A sum of squares for the Ising model in a tilted field on a star with three arms

Each site has a spin ½ with Pauli matrices X, Y, Z, and a string is a product of these. Enclose the lowest eigenvalue E₀ of
  (a) H = 2Z₁Z₂ + 2Z₁Z₃ + 2Z₁Z₄ − 3X₁ − 3X₂ − 3X₃ − 3X₄ − Z₁ − Z₂ − Z₃ − Z₄
  (b) H = Z₁Z₂ + Z₁Z₃ + Z₁Z₄ − X₁ − 2X₂ − 2X₃ − 2X₄ − Z₁ − Z₂ − Z₃ − Z₄
  (c) H = −Z₁Z₂ − Z₁Z₃ − Z₁Z₄ − 2X₁ − X₂ − X₃ − 2X₄ − Z₁ − Z₂ − Z₃ − Z₄

Bounds are rounded outwards (lower ones down, upper ones up). Unless stated otherwise, percentages come from the rounded numbers as printed.

(a) Giving each term its own lowest eigenvalue, E₀ ≥ −22. The aim is to write the energy as a constant plus squares A†A, whose means cannot be negative. H is unchanged by the site permutations (2 3 4) and (2 3). Average the ground state over the group that these generate, and write ≃ between operators that then have equal means. Then H ≃ 6Z₁Z₂ − 3X₁ − 9X₂ − Z₁ − 3Z₂. In A†A, two strings with real coefficients leave a cross term only if they commute, and a relative factor i reverses that. Take
  A₁ = 12 + 4Z₁Z₄ − 9X₄ − 3Z₄ − iY₁Z₂
    A₁†A₁ = 251 + 96Z₁Z₄ − 216X₄ − 72Z₄ − 24Z₁ − 8X₁Z₂Z₄ ≃ 251 + 96Z₁Z₂ − 216X₂ − 72Z₂ − 24Z₁ − 8X₁Z₂Z₃
  A₂ = 3 + Z₁Z₃ − 3X₁ + iY₁Z₂
    A₂†A₂ = 20 + 6Z₁Z₃ − 18X₁ + 2X₁Z₂Z₃ + 6Z₁Z₂ ≃ 20 + 12Z₁Z₂ − 18X₁ + 2X₁Z₂Z₃
Let W = A₁†A₁ + 4A₂†A₂, and compare it with the energy term by term:
operator | coefficient in W | in 24H
Z₁Z₂ | 96 + 4·12 = 144 | 144
X₁ | 4·(−18) = −72 | −72
X₂ | −216 | −216
Z₁ | −24 | −24
Z₂ | −72 | −72
X₁Z₂Z₃ | −8 + 4·2 = 0 | 0
1 | 251 + 4·20 = 331 | 0
So 24H ≃ W − 331. As ⟨W⟩ ≥ 0, E₀ ≥ −331/24 ≥ −13.7917.

For an upper bound, take these blocks side by side (unnormalized, with Z = 1 on ↑):
  2|↑↑↑⟩ + 2|↑↑↓⟩ + 2|↑↓↑⟩ + 2|↑↓↓⟩ + 5|↓↑↑⟩ + 2|↓↑↓⟩ + 2|↓↓↑⟩ + |↓↓↓⟩ on sites 1, 2 and 4, with ⟨X₁⟩ = ⟨X₂⟩ = ⟨X₄⟩ = 4/5, ⟨Z₁⟩ = −9/25, ⟨Z₂⟩ = ⟨Z₄⟩ = 12/25, ⟨Z₁Z₂⟩ = ⟨Z₁Z₄⟩ = −12/25
  2|↑⟩ + |↓⟩ on site 3, with ⟨X₃⟩ = 4/5, ⟨Z₃⟩ = 3/5
A term's mean is the product of its parts' means in the blocks. This gives ⟨H⟩ = 2·(−12/25) + 2·(−9/25)·(3/5) + 2·(−12/25) − 3·(4/5) − 3·(4/5) − 3·(4/5) − 3·(4/5) + 9/25 − 12/25 − 3/5 − 12/25 = −13.152.

Hence −13.7917 ≤ E₀ ≤ −13.152, a gap of 4.9% of the trial energy's depth below the spectrum's mean (at 0). Numerically (uncertified) E₀ ≈ −13.5014, so the upper bound has 55% of the slack. Of the unrounded lower bound's slack in the ground state, in shares rounded to add up, the squares in turn hold 60%, 40%.

(b) Term by term, E₀ ≥ −14. Average as before. Then H ≃ 3Z₁Z₂ − X₁ − 6X₂ − Z₁ − 3Z₂. Take
  A₁ = 3 + Z₁Z₃ − 2X₃ − Z₃
    A₁² = 15 + 6Z₁Z₃ − 12X₃ − 6Z₃ − 2Z₁ ≃ 15 + 6Z₁Z₂ − 12X₂ − 6Z₂ − 2Z₁
Let W = A₁²:
operator | in W | in 2H
Z₁Z₂ | 6 | 6
X₁ | 0 | −2
X₂ | −12 | −12
Z₁ | −2 | −2
Z₂ | −6 | −6
1 | 15 | 0
So 2H ≃ W − 15 − 2X₁. As ⟨W⟩ ≥ 0 and no string's mean exceeds 1 in size, E₀ ≥ (−15 − 2)/2 = −17/2 = −8.5.

For an upper bound, take these blocks side by side:
  2|↑↑↑⟩ + 2|↑↑↓⟩ + 2|↑↓↑⟩ + 2|↑↓↓⟩ + 5|↓↑↑⟩ + 2|↓↑↓⟩ + 2|↓↓↑⟩ + |↓↓↓⟩ on sites 1, 2 and 4, with ⟨X₁⟩ = ⟨X₂⟩ = ⟨X₄⟩ = 4/5, ⟨Z₁⟩ = −9/25, ⟨Z₂⟩ = ⟨Z₄⟩ = 12/25, ⟨Z₁Z₂⟩ = ⟨Z₁Z₄⟩ = −12/25
  2|↑⟩ + |↓⟩ on site 3, with ⟨X₃⟩ = 4/5, ⟨Z₃⟩ = 3/5
This gives ⟨H⟩ = −12/25 + (−9/25)·(3/5) − 12/25 − 4/5 − 2·(4/5) − 2·(4/5) − 2·(4/5) + 9/25 − 12/25 − 3/5 − 12/25 = −7.976.

Hence −8.5 ≤ E₀ ≤ −7.976, a gap of 6.6% of the trial energy's depth below the spectrum's mean (at 0). Numerically E₀ ≈ −8.1254, so the lower bound has 71% of the slack.

(c) Term by term, E₀ ≥ −13. H is unchanged by the site permutation (2 3). Average the ground state over the group that this generates, and write ≃ between operators that then have equal means. Then H ≃ −2Z₁Z₂ − Z₁Z₄ − 2X₁ − 2X₂ − 2X₄ − Z₁ − 2Z₂ − Z₄. Take
  A₁ = 9 − 4Z₁Z₂ − 5X₂ − 5Z₂ + 2iY₁
    A₁†A₁ = 151 − 72Z₁Z₂ − 90X₂ − 90Z₂ + 40Z₁ − 16X₁Z₂
  A₂ = 3 − Z₁Z₄ − 2X₄ − Z₄
    A₂² = 15 − 6Z₁Z₄ − 12X₄ − 6Z₄ + 2Z₁
  A₃ = 5 − 4X₁ − 4Z₁ − iY₁Z₃
    A₃†A₃ = 58 − 40X₁ − 40Z₁ − 8Z₁Z₃ + 8X₁Z₃ ≃ 58 − 40X₁ − 40Z₁ − 8Z₁Z₂ + 8X₁Z₂
Let W = 4A₁†A₁ + 30A₂² + 9A₃†A₃:
operator | in W | in 180H
Z₁Z₂ | 4·(−72) + 9·(−8) = −360 | −360
Z₁Z₄ | 30·(−6) = −180 | −180
X₁ | 9·(−40) = −360 | −360
X₂ | 4·(−90) = −360 | −360
X₄ | 30·(−12) = −360 | −360
Z₁ | 4·40 + 30·2 + 9·(−40) = −140 | −180
Z₂ | 4·(−90) = −360 | −360
Z₄ | 30·(−6) = −180 | −180
X₁Z₂ | 4·(−16) + 9·8 = 8 | 0
1 | 4·151 + 30·15 + 9·58 = 1576 | 0
So 180H ≃ W − 1576 − 40Z₁ − 8X₁Z₂. Thus E₀ ≥ (−1576 − 40 − 8)/180 = −406/45 ≥ −9.0223.

For an upper bound, take these blocks side by side:
  4|↑⟩ + |↓⟩ on site 1, with ⟨X₁⟩ = 8/17, ⟨Z₁⟩ = 15/17
  4|↑⟩ + |↓⟩ on site 2, with ⟨X₂⟩ = 8/17, ⟨Z₂⟩ = 15/17
  4|↑⟩ + |↓⟩ on site 3, with ⟨X₃⟩ = 8/17, ⟨Z₃⟩ = 15/17
  2|↑⟩ + |↓⟩ on site 4, with ⟨X₄⟩ = 4/5, ⟨Z₄⟩ = 3/5
This gives ⟨H⟩ = −(15/17)·(15/17) − (15/17)·(15/17) − (15/17)·(3/5) − 2·(8/17) − 8/17 − 8/17 − 2·(4/5) − 15/17 − 15/17 − 15/17 − 3/5 ≤ −8.8159.

Hence −9.0223 ≤ E₀ ≤ −8.8159, a gap of 2.3% of the trial energy's depth below the spectrum's mean (at 0). Numerically E₀ ≈ −8.8626, so the lower bound has 77% of the slack. The squares hold 18%, 23%, 22%, and the leftover terms 37%.